Quantum energy of scalar vibrations on a three-dimensional net with coordination 3, 4, 5 and 7 at T = 1/8

The infinite net has sites A to E in each cell (r₁,r₂,r₃). The bonds are A–C(−1,0,0), A–E, A–E(0,−1,0), B–C, B–E, B–E(0,−1,0), C–C(0,0,1), C–D, D–D(0,0,1), D–E, E–E(0,0,1) and their translates, where a bare letter means cell 0. Each site has one displacement u, with mass 1. Bonds have energy ½κ(u − u′)², with κ = 1 on every bond. With ħ and Boltzmann's constant 1, bound W, the excess of the quantum over the classical mean energy per mode.

Bounds are rounded outwards (lower ones down, upper ones up), and the gaps between them come from the printed numbers. The factor by which the site weights grow is rounded up to a multiple of 1/2.

W is the mean of g = T(y coth y − 1), y = 4√x, over the eigenvalues x = ω² of D, the matrix of force constants. As a sum of 2Tx/(x + ν²) over Matsubara frequencies ν, g(x) has derivatives of alternating sign. The absolute entries of D map the site weights (1, 1, 1, 1, 3) to (10, 10, 10, 10, 32), at most 11 times as much, so x ≤ 11.

Summing the squares in a row of Dᵏ gives the diagonal of D²ᵏ.
At A, D²: 3² + 3×1² = 12; D⁴: 12² + 2×10² + 8² + 2² + 14×1² = 426.
At B, D²: 3² + 3×1² = 12; D⁴: 12² + 2×10² + 8² + 2×2² + 12×1² = 428.
At C, D²: 5² + 5×1² = 30; D⁴: 30² + 2×10² + 9² + 2×8² + 3×2² + 9×1² = 1330.
At D, D²: 4² + 4×1² = 20; D⁴: 20² + 11² + 9² + 2×8² + 5×2² + 6×1² = 756.
At E, D²: 7² + 7×1² = 56; D⁴: 56² + 2×14² + 11² + 4×10² + 5×2² + 13×1² = 4082.

For k = 0, 1, …, the moments mₖ = ⟨xᵏ⟩ begin 1, 22/5, 26, 182, 7022/5, 57522/5, 490504/5, 4306338/5. The means of (11 − x)xᵏ begin 33/5, 112/5, 104, 2988/5, 3944, 142238/5.

A Gauss, Radau or Lobatto rule replaces the spectrum by a few weighted nodes with the same moments up to order K, fixing none, one or both ends of x's range as nodes. The others are the roots of a polynomial that is orthogonal under the weight which vanishes at those ends. The rule integrates a Hermite interpolant of g, whose remainder has one sign, so rules with a node at 0 give lower bounds and the others upper bounds.
K = 1: Lobatto gives (3/5) g(0) + (2/5) g(11), so W ≥ 0.613.
   Gauss gives g(22/5), so W ≤ 0.924.
K = 2: Radau gives (83/325) g(0) + (242/325) g(65/11), so W ≥ 0.811.
   Radau gives 0.8677 g(112/33) + (166/1255) g(11) ≈ 0.691 + 0.203, so W ≤ 0.894.
K = 3: Lobatto gives (577/3575) g(0) + 0.75893 g(65/14) + (78/979) g(11) ≈ 0 + 0.72278 + 0.12216, so W ≥ 0.844.
   Gauss, from the roots of 83x² − 845x + 1560, gives 0.6294 g(2.423) + 0.3706 g(7.758) ≈ 0.411 + 0.470, so W ≤ 0.881.
K = 4: Radau, from the roots of 390x² − 4523x + 10595, gives 0.07870 g(0) + 0.6461 g(3.257) + 0.2752 g(8.340) ≈ 0 + 0.502 + 0.363, so W ≥ 0.865.
   Radau, from the roots of 1154x² − 10091x + 16064, gives 0.5295 g(2.093) + 0.4332 g(6.652) + 0.03731 g(11) ≈ 0.3168 + 0.5045 + 0.0572, so W ≤ 0.879.
K = 5: Lobatto, from the roots of 4016x² − 40930x + 82891, gives 0.05255 g(0) + 0.5852 g(2.788) + 0.3381 g(7.404) + 0.02411 g(11) ≈ 0 + 0.4154 + 0.4177 + 0.0370, so W ≥ 0.8701.
   Gauss, from the roots of 4169x³ − 65084x² + 283625x − 314524, gives 0.38827 g(1.700) + 0.43466 g(4.956) + 0.17707 g(8.955) ≈ 0.2046 + 0.4295 + 0.2428, so W ≤ 0.8769.
K = 6: Radau, from the roots of 157262x³ − 2761322x² + 14250423x − 20183897, gives 0.03244 g(0) + 0.49155 g(2.3255) + 0.34774 g(5.9368) + 0.12827 g(9.2965) ≈ 0 + 0.31336 + 0.38018 + 0.17951, so W ≥ 0.8730.
   Radau, from the roots of 479126x³ − 6573682x² + 24672109x − 23533032, gives 0.300677 g(1.46388) + 0.44149 g(4.1277) + 0.2433 g(8.129) + 0.014523 g(11) ≈ 0.14433 + 0.39330 + 0.31643 + 0.02227, so W ≤ 0.8764.

Gaps are relative to the last row's midpoint, W ≈ 0.875, and some odd K are skipped.
K | W ≥ | W ≤ | gap/W
6 | 0.8730 | 0.8764 | 0.39%
7 | 0.8739 | 0.8759 | 0.23%
8 | 0.8746 | 0.8757 | 0.13%
10 | 0.87513 | 0.87547 | 0.039%
12 | 0.87528 | 0.87540 | 0.014%
14 | 0.875327 | 0.875368 | 0.0047%
16 | 0.875343 | 0.875359 | 0.0018%
These rules and 16 exact moments took 0.2 s. The Wigner–Kirkwood series begins 44/15 − 832/45 + 26624/135 − 57524224/23625 ≈ −2253, with growing terms. Over a range of T, K = 8 gives:
T | W ≥ | W ≤
1/2 | 0.554891 | 0.554893
1/4 | 0.754152 | 0.754246
1/8 | 0.8746 | 0.8757
1/16 | 0.9360 | 0.9382
1/32 | 0.9667 | 0.9694

Taking diagonal elements on E alone, with moments 1, 7, 56, 471, 4082, 36173, …, bounds its kinetic energy per coordinate: 0.6427615 ≤ ⟨p²/2m⟩ ≤ 0.6427675, where classically it is 1/16.